The ground-state spin of Mn₇ as a centred wheel with 6 spokes

Sites 1…6 are Mn³⁺ (s = 2); site 7 is Mn²⁺ (s = 5/2). H = Σ J Sᵢ·Sⱼ over 12 bonds (model values, cm⁻¹):
J = 20 on 1–2, 1–6, 2–3, 3–4, 4–5, 5–6
J = 10 on 1–7, 2–7, 3–7, 4–7, 5–7, 6–7
Without diagonalizing, which total spin from 1/2 to 29/2 has the least energy E(S)? M is the total Sᶻ.

Bounds are rounded outwards (lower ones down, upper ones up) unless marked “about”. Differences and the percentage come from the printed bounds.

Lieb–Mattis fails on the loop 1–2–7–1, with its 3 antiferromagnetic bonds. A best collinear state turns 2, 4, 6 down and frustrates 1–7, 3–7, 5–7, for an energy −780 + 2×150 = −480 and |M| = 5/2.

S(A) sums the spins on the sites A, and a ⊗ b → c gives the sizes of two spins and of their sum. In a coupled state Sᵢ acts as gᵢS(A) (projection theorem), with g = 1 at first. Joining A to B adds the energy K times the product S(A)·S(B), where K = Σ J gᵢgⱼ over the bonds between them:
  Align S(1,3,5) to 6: g = 1/3.
  Align S(2,4,6) to 6: g = 1/3.
  S(1,3,5) with S(2,4,6), 6 ⊗ 6 → 2: product (6 − 42 − 42)/2 = −39, K = 6×20×(1/3)×(1/3) = 40/3, energy −520; g scales by 1/2 and 1/2.
  S(1…6) with S₇, 2 ⊗ 5/2 → 1/2: product (0.75 − 6 − 8.75)/2 = −7, K = 6×10×(1/6) = 10, energy −70.
So min E ≤ −520 − 70 = −590, with S = 1/2. A matrix-product state certifies E(1/2) ≤ −611.47. Any sector with a lower bound above that is out.

Split H − 90M into solvable pieces, whose minima add up to a lower bound. M′ is a piece's own M:
  15 S₁·S₂ − 30M′ is least at 2 ⊗ 2 → 1: 15×(−5) − 30×1 = −105; likewise S₁·S₆, S₂·S₃, S₃·S₄, S₄·S₅ and S₅·S₆
  2.5 S(1,2,7)² − 15M′ is least at spin 5/2: 2.5×8.75 − 15×(5/2) = −15.625; likewise S(1,6,7)², S(2,3,7)², S(3,4,7)², S(4,5,7)² and S(5,6,7)²
Bonds in several pieces get their full J: 15 + 5 = 20 on 1–2; 2×5 = 10 on 1–7 (and bonds equivalent by symmetry). The pieces' fields total 2×30 + 2×15 = 90 on 1…6; 6×15 = 90 on 7. Subtract the squares' s(s+1) terms, 311.25. The sum is −6×105 − 6×15.625 − 311.25 = −1035, so at M = S, E(S) ≥ −1035 + 90S. That reaches −611.47 at S ≈ 4.71, and excludes S ≥ 11/2.

A moment bound minimizes ⟨H⟩ requiring only ⟨O†O⟩ ≥ 0 for spin polynomials O of a given degree (at degree 3, scalars and vectors on connected sites), and that S² acts as S(S+1) in the moments used. Optimality adds two facts about a sector's lowest state: ⟨[H, Sᵢ·Sⱼ×Sₖ]⟩ = 0, and ⟨[O, [H, O]]⟩ ≥ 0 for O = Σ c Sᵢ·Sⱼ. Certified bounds on E(S) (costs are for S = 1/2), with a dash where one wasn't run:
S | multiplets | degree 1 (4 moments, <0.1 s) ≥ | degree 2 (34, <0.1 s) ≥ | + optimality (34, 0.2 s) ≥ | + degree 3 (155, 0.9 s) ≥ | trial ≤
1/2 | 555 | −752.71 | −614.02 | −613.40 | −612.69 | −611.47
3/2 | 1020 | −743.27 | −606.28 | −605.75 | −604.48 | −604.34
5/2 | 1325 | −720.01 | −584.78 | – | – | –
7/2 | 1440 | −683.30 | −546.29 | – | – | –
9/2 | 1380 | −633.23 | −494.04 | – | – | –
At S = 1/2 the degree 3 minimization didn't converge, so that bound holds but may be needlessly low.
The spins not listed are already excluded.

Degree 1 removes none; degree 2 removes S = 3/2 to 9/2. E(1/2) is enclosed to 1.22 cm⁻¹ (0.20% of 611.47). So the ground state has S = 1/2, and not the collinear 5/2. The lowest level of another spin lies between −604.48 + 611.47 = 6.99 and −604.34 + 612.69 = 8.35 cm⁻¹ higher. In H − hM, no higher spin crosses before h = 6.99 cm⁻¹, about 7.5 T at g = 2 (0.9337 cm⁻¹ per tesla).

Uncertified, symmetrized ⟨Sᵢ·Sⱼ⟩ at S = 1/2 in the last relaxation (trial state in brackets), for one bond of each symmetry class: −4.51 (−4.51) on 1–2, −1.17 (−1.17) on 1–7.